Overlapping pair projectors on a triangular prism

Each site has d states, and Pᵢⱼ projects two sites on the pair state (i,j) = Σₖ|kk⟩/√d. Enclose the lowest eigenvalue E₀ of
  (a) H = −2P₁₂ − P₁₃ − 4P₁₄ − P₂₃ − 4P₂₅ − P₃₆ − 2P₄₅ − P₄₆ − P₅₆, with d = 4
  (b) H = −P₁₂ − P₁₃ − P₁₄ − P₂₃ − P₂₅ − P₃₆ − P₄₅ − P₄₆ − P₅₆, with d = 3
  (c) H = −2P₁₂ − 2P₁₃ − P₁₄ − 2P₂₃ − P₂₅ − P₃₆ − 2P₄₅ − 2P₄₆ − 2P₅₆, with d = 5

Bounds, including intermediate ones, are rounded outwards (lower ones down, upper ones up). Percentages come from the rounded numbers as printed.

(a) Giving each term its own lowest eigenvalue, E₀ ≥ −17. Two projectors that share a site obey PP′P = P/d², so their ranges overlap by 1/d. Divide each bond's coupling into weights w for its two ends. Around one site, Σ wP is then at most the top eigenvalue of the Gram matrix with diagonal w and other entries √(ww′)/d. That matrix is diagonal plus rank one, so a number λ, no less than any w, is at least that eigenvalue if Σ w/(dλ − (d − 1)w) ≤ 1. Split −H into the left sides of
  P₁₂ + P₁₃ + 2P₁₄ ≤ 2.25, as 1/6 + 1/6 + 2/3 = 1
  P₁₂ + P₂₃ + 2P₂₅ ≤ 2.25, as 1/6 + 1/6 + 2/3 = 1
  (1/2)P₃₆ ≤ 0.5
  2P₁₄ + P₄₅ + P₄₆ ≤ 2.25, as 2/3 + 1/6 + 1/6 = 1
  2P₂₅ + P₄₅ + P₅₆ ≤ 2.25, as 2/3 + 1/6 + 1/6 = 1
  (1/2)P₃₆ ≤ 0.5
So E₀ ≥ −10.

For an upper bound, take 4a + b with a = (1,4)(2,5)(3,6), b = (1,2)(3,6)(4,5). Two such products, drawn together, form loops, and overlap by d^(loops − pairs). Pᵢⱼ multiplies that by 1 if i and j are an odd number of steps apart on a loop, by 1/d if an even number, and by 1/d² if on different loops. So
  ⟨a|H|a⟩ = −(9 + 8/16) = −19/2
  ⟨a|b⟩ = 1/4, ⟨a|H|b⟩ = −(1/4)(13 + 4/16) = −53/16
  ⟨b|H|b⟩ = −(5 + 12/16) = −23/4
and ⟨H⟩ = [16·(−19/2) + 8·(−53/16) − 23/4]/[16 + 8·(1/4) + 1] = −737/76 ≤ −9.6973.

Hence −10 ≤ E₀ ≤ −9.6973, a gap of 3.5% of the trial energy's depth below the spectrum's mean (at −17/16). Numerically (uncertified) E₀ ≈ −9.8410, so the lower bound has 53% of the slack.

(b) Term by term, E₀ ≥ −9. Split −H into the left sides of
  (1/2)P₁₂ + (1/2)P₁₃ + (1/2)P₁₄ ≤ 5/6, as 0.5/1.5 + 0.5/1.5 + 0.5/1.5 = 1
  (1/2)P₁₂ + (1/2)P₂₃ + (1/2)P₂₅ ≤ 5/6, as 0.5/1.5 + 0.5/1.5 + 0.5/1.5 = 1
  (1/2)P₁₃ + (1/2)P₂₃ + (1/2)P₃₆ ≤ 5/6, as 0.5/1.5 + 0.5/1.5 + 0.5/1.5 = 1
  (1/2)P₁₄ + (1/2)P₄₅ + (1/2)P₄₆ ≤ 5/6, as 0.5/1.5 + 0.5/1.5 + 0.5/1.5 = 1
  (1/2)P₂₅ + (1/2)P₄₅ + (1/2)P₅₆ ≤ 5/6, as 0.5/1.5 + 0.5/1.5 + 0.5/1.5 = 1
  (1/2)P₃₆ + (1/2)P₄₆ + (1/2)P₅₆ ≤ 5/6, as 0.5/1.5 + 0.5/1.5 + 0.5/1.5 = 1
So E₀ ≥ −5.

For an upper bound, take a + b + c with a = (1,2)(3,6)(4,5), b = (1,4)(2,5)(3,6), c = (1,3)(2,5)(4,6). So
  ⟨a|H|a⟩ = −(3 + 6/9) = −11/3
  ⟨a|b⟩ = 1/3, ⟨a|H|b⟩ = −(1/3)(5 + 4/9) = −49/27
  ⟨a|c⟩ = 1/9, ⟨a|H|c⟩ = −(1/9)(7 + 2/3) = −23/27
  ⟨b|H|b⟩ = −(3 + 6/9) = −11/3
  ⟨b|c⟩ = 1/3, ⟨b|H|c⟩ = −(1/3)(5 + 4/9) = −49/27
  ⟨c|H|c⟩ = −(3 + 6/9) = −11/3
and ⟨H⟩ = [−11/3 + 2·(−49/27) + 2·(−23/27) − 11/3 + 2·(−49/27) − 11/3]/[1 + 2·(1/3) + 2·(1/9) + 1 + 2·(1/3) + 1] = −539/123 ≤ −4.3821.

Hence −5 ≤ E₀ ≤ −4.3821, a gap of 18% of the trial energy's depth below the spectrum's mean (at −1). Numerically E₀ ≈ −4.7514, so the upper bound has 60% of the slack.

(c) Term by term, E₀ ≥ −15. Split −H into the left sides of
  P₁₂ + P₁₃ + (1/2)P₁₄ ≤ 1.26, as 1/2.3 + 1/2.3 + 0.5/4.3 ≤ 0.9859
  P₁₂ + P₂₃ + (1/2)P₂₅ ≤ 1.26, as 1/2.3 + 1/2.3 + 0.5/4.3 ≤ 0.9859
  P₁₃ + P₂₃ + (1/2)P₃₆ ≤ 1.26, as 1/2.3 + 1/2.3 + 0.5/4.3 ≤ 0.9859
  (1/2)P₁₄ + P₄₅ + P₄₆ ≤ 1.26, as 0.5/4.3 + 1/2.3 + 1/2.3 ≤ 0.9859
  (1/2)P₂₅ + P₄₅ + P₅₆ ≤ 1.26, as 0.5/4.3 + 1/2.3 + 1/2.3 ≤ 0.9859
  (1/2)P₃₆ + P₄₆ + P₅₆ ≤ 1.26, as 0.5/4.3 + 1/2.3 + 1/2.3 ≤ 0.9859
So E₀ ≥ −7.56.

For an upper bound, take a + b + c with a = (1,2)(3,6)(4,5), b = (1,3)(2,5)(4,6), c = (1,4)(2,3)(5,6). So
  ⟨a|H|a⟩ = −(5 + 10/25) = −27/5
  ⟨a|b⟩ = 1/25, ⟨a|H|b⟩ = −(1/25)(11 + 4/5) = −59/125
  ⟨a|c⟩ = 1/25, ⟨a|H|c⟩ = −(1/25)(11 + 4/5) = −59/125
  ⟨b|H|b⟩ = −(5 + 10/25) = −27/5
  ⟨b|c⟩ = 1/25, ⟨b|H|c⟩ = −(1/25)(11 + 4/5) = −59/125
  ⟨c|H|c⟩ = −(5 + 10/25) = −27/5
and ⟨H⟩ = [−27/5 + 2·(−59/125) + 2·(−59/125) − 27/5 + 2·(−59/125) − 27/5]/[1 + 2·(1/25) + 2·(1/25) + 1 + 2·(1/25) + 1] = −793/135 ≤ −5.8740.

Hence −7.56 ≤ E₀ ≤ −5.8740, a gap of 32% of the trial energy's depth below the spectrum's mean (at −3/5).